Temple's inequality for a cosh-type well in three-dimensional hyperbolic space

A particle in three-dimensional hyperbolic space of curvature −1 has H = −∇² + V with V = (1/2) cosh⁴r + cosh²r − 12 sech⁴r (ħ²/2m = 1), where r is the distance from a fixed point. E₀ is its lowest energy. Enclose E₀ from the mean and variance of H in simple states, with a proved bound on the next level.

Bounds are rounded outwards (lower ones down, upper ones up), and energy variances are rounded up. Gaps and percentages come from the rounded numbers as printed.

The ground state has no node, so work among radial states. Here ∇²ψ = ψ″ + 2ψ′ coth r, with weight sinh²r. Put y = sech²r ∈ (0, 1], so that y′ = −2y tanh r, tanh²r = 1 − y and V = 1/(2y²) + 1/y − 12y².

Let E₁ be the next level in this sector. The Pöschl–Teller potential V₀ = −30y has levels eₙ = 1 − (4 − 2n)² for n < 2, and a continuum from 1. Since
  y²(V − V₀ − 125/8) = 1/2 + y − 125y²/8 + 30y³ − 12y⁴ = y(y − 5/12)²(20 − 12y) + (25/8)(y − 2/5)² + y/36 ≥ 0
min–max gives E₁ ≥ −3 + 125/8 = 101/8.

If E₁ ≥ ρ, then (H − E₀)(H − ρ) ≥ 0, so a state of mean energy η < ρ and variance σ² gives Temple's bounds η − σ²/(ρ − η) ≤ E₀ ≤ η. Take ρ = 101/8.

For ψ = φ = (sech r)^(11/2), (H + 77/4)ψ = (1/(2y²) + 1/y + 143y/4 − 12y²)φ. Averaging over the normalized φ², ⟨yⁿ⁺¹⟩/⟨yⁿ⟩ = (2n + 9)/(2(n + 6)), so ⟨1/y⁴⟩ = 128/7, ⟨1/y³⟩ = 32/7, ⟨1/y²⟩ = 16/7, ⟨1/y⟩ = 10/7, ⟨y⟩ = 3/4, ⟨y²⟩ = 33/56, ⟨y³⟩ = 429/896 and ⟨y⁴⟩ = 715/1792. Then
  (ψ, (H + 77/4)ψ) = ⟨1/(2y²) + 1/y + 143y/4 − 12y²⟩ = 8/7 + 10/7 + 429/16 − 99/14 = 357/16
  ‖(H + 77/4)ψ‖² = ⟨1/(4y⁴) + 1/y³ + 1/y² + 143/(4y) + 119/2 − 24y + 20449y²/16 − 858y³ + 144y⁴⟩ = 32/7 + 32/7 + 16/7 + 715/14 + 119/2 − 18 + 674817/896 − 184041/448 + 6435/112 = 451399/896
so η = −77/4 + 357/16 = 49/16 and σ² = 451399/896 − (357/16)² < 5.95. Thus E₀ ≥ 49/16 − 5.95/(101/8 − 49/16) = 1757/720 > 2.44.

So 2.44 ≤ E₀ ≤ 3.07, a gap of 4.7% of the zero-point energy (13.3). Numerically (uncertified) E₀ ≈ 2.812. On the same scale the lower bound misses it by 2.8%, and the upper by 1.9%. By Eckart's inequality this state has a squared overlap of at least (ρ − η)/(ρ − E₀) ≥ (153/16)/(101/8 − 2.44) ≥ 0.938 with the true one.